Chiral Rabi model with a Stark term and a Kerr term: third level of a sector

A doublet (σz = ±1, σ₊ = σ₋† = |↑⟩⟨↓|) couples to untruncated oscillators a and b. In units of a's quantum,
H = a†a + b†b + σz − 0.25σz a†a + 0.02a†²a² + (aσ₊ + a†σ₋) + (b†σ₊ + bσ₋).
Enclose the third-lowest eigenvalue E among the states that H connects to |0,0,↓⟩ (no quanta in a, none in b).

Bounds are rounded outwards (lower ones down, upper ones up). Gaps come from the printed numbers.

aσ₊ annihilates |0,0,↓⟩, and b†σ₊ and a†σ₋ alternately generate |0,0,↓⟩, |0,1,↑⟩, |1,1,↓⟩, |1,2,↑⟩, |2,2,↓⟩, …. In this chain d(n) = ⟨n|H|n⟩ and β(n) = ⟨n−1|H|n⟩², counting sites from 0.
|j,j,↓⟩: d(2j) = j + j − 1 + 0.25j + 0.02j(j−1) = 0.02j² + 2.23j − 1, β(2j) = j.
|j,j+1,↑⟩: d(2j+1) = j + (j+1) + 1 − 0.25j + 0.02j(j−1) = 0.02j² + 1.73j + 2, β(2j+1) = j+1.
Thus d = −1, 2, 1.25, 3.75, 3.54, 5.54, 5.87, 7.37, … and β = 0, 1, 1, 2, 2, 3, 3, 4, ….

For any weight q > 0, a link can lower the energy by at most qψ(n)² + (β/q)ψ(n−1)², by a completed square. So H ≥ diag R, with R(n) = d(n) − q(n) − β(n+1)/q(n+1) and q(0) = 0. For the tail, q(2j) = 0.8j and q(2j+1) = 0.8(j+1) give
R(2j) = 0.02j² + 2.23j − 1 − 0.8j − 1.25 = 0.02j² + 1.43j − 2.25,
R(2j+1) = 0.02j² + 1.73j + 2 − 0.8(j+1) − 1.25 = 0.02j² + 0.93j − 0.05.
Beyond site 9, R(n) ≥ R(11) = 5.1 ≥ x = 1.781, so there the pivots of H − x, eliminated inwards by p(n) = d(n) − x − β(n+1)/p(n+1), are at least q(n). From q(10) = 4, rounding down:
p(9): 7.459 − 5/4 → 6.209
p(8): 6.459 − 5/6.209 → 5.653
p(7): 5.589 − 4/5.653 → 4.881
p(6): 4.089 − 4/4.881 → 3.269
p(5): 3.759 − 3/3.269 → 2.841
p(4): 1.759 − 3/2.841 → 0.703
p(3): 1.969 − 2/0.703 → −0.876
p(2): −0.531 + 2/0.876 → 1.752
p(1): 0.219 − 1/1.752 → −0.352
p(0): −2.781 + 1/0.352 → 0.059
With two negative pivots, Sylvester's law of inertia allows at most two levels below x, so E ≥ 1.781.

Cutting the chain after site 9 can only raise each level (Ritz). At x = 1.783, rounding up:
p(9): 7.457 → 7.457
p(8): 6.457 − 5/7.457 → 5.787
p(7): 5.587 − 4/5.787 → 4.896
p(6): 4.087 − 4/4.896 → 3.271
p(5): 3.757 − 3/3.271 → 2.84
p(4): 1.757 − 3/2.84 → 0.701
p(3): 1.967 − 2/0.701 → −0.886
p(2): −0.533 + 2/0.886 → 1.725
p(1): 0.217 − 1/1.725 → −0.362
p(0): −2.783 + 1/0.362 → −0.02
Three are negative, so E < 1.783.

Likewise, with more digits and enough sites to converge, for levels 1 to 4:
level | uncoupled | lower | upper
1 | −1 | −1.3467 | −1.3466
2 | 1.25 | 0.1738 | 0.1739
3 | 2 | 1.7822 | 1.7823
4 | 3.54 | 2.7141 | 2.7142
Levels 3 and 4 stay at least 0.931 apart.

Levels 2 to 4 have the mean spacing D ≈ 1.27. Each row is a separate certificate, whose pivots keep more digits than the worked ones.
last site kept | lower (pivots) | upper (chain cut there) | gap/D | time
2 | 0.69 (tail) | 2.88 | 1.7 | 3 ms
3 | 0.69 (tail) | 2.61 | 1.5 | 3 ms
5 | 1.71 | 1.92 | 0.17 | 3 ms
7 | 1.7770 | 1.7871 | 0.0080 | 3 ms
10 | 1.7822175 | 1.7822273 | 7.7e-6 | 4 ms
12 | 1.782222309 | 1.782222350 | 3.2e-8 | 3 ms
(tail): set by the least R further out.

The uncertified eigenvector's largest weights are 46% on |2,2,↓⟩, 17% on |2,3,↑⟩ and 13% on |0,1,↑⟩, with ⟨a†a⟩ ≈ 1.60, ⟨b†b⟩ ≈ 2.03 and ⟨σz⟩ ≈ −0.146.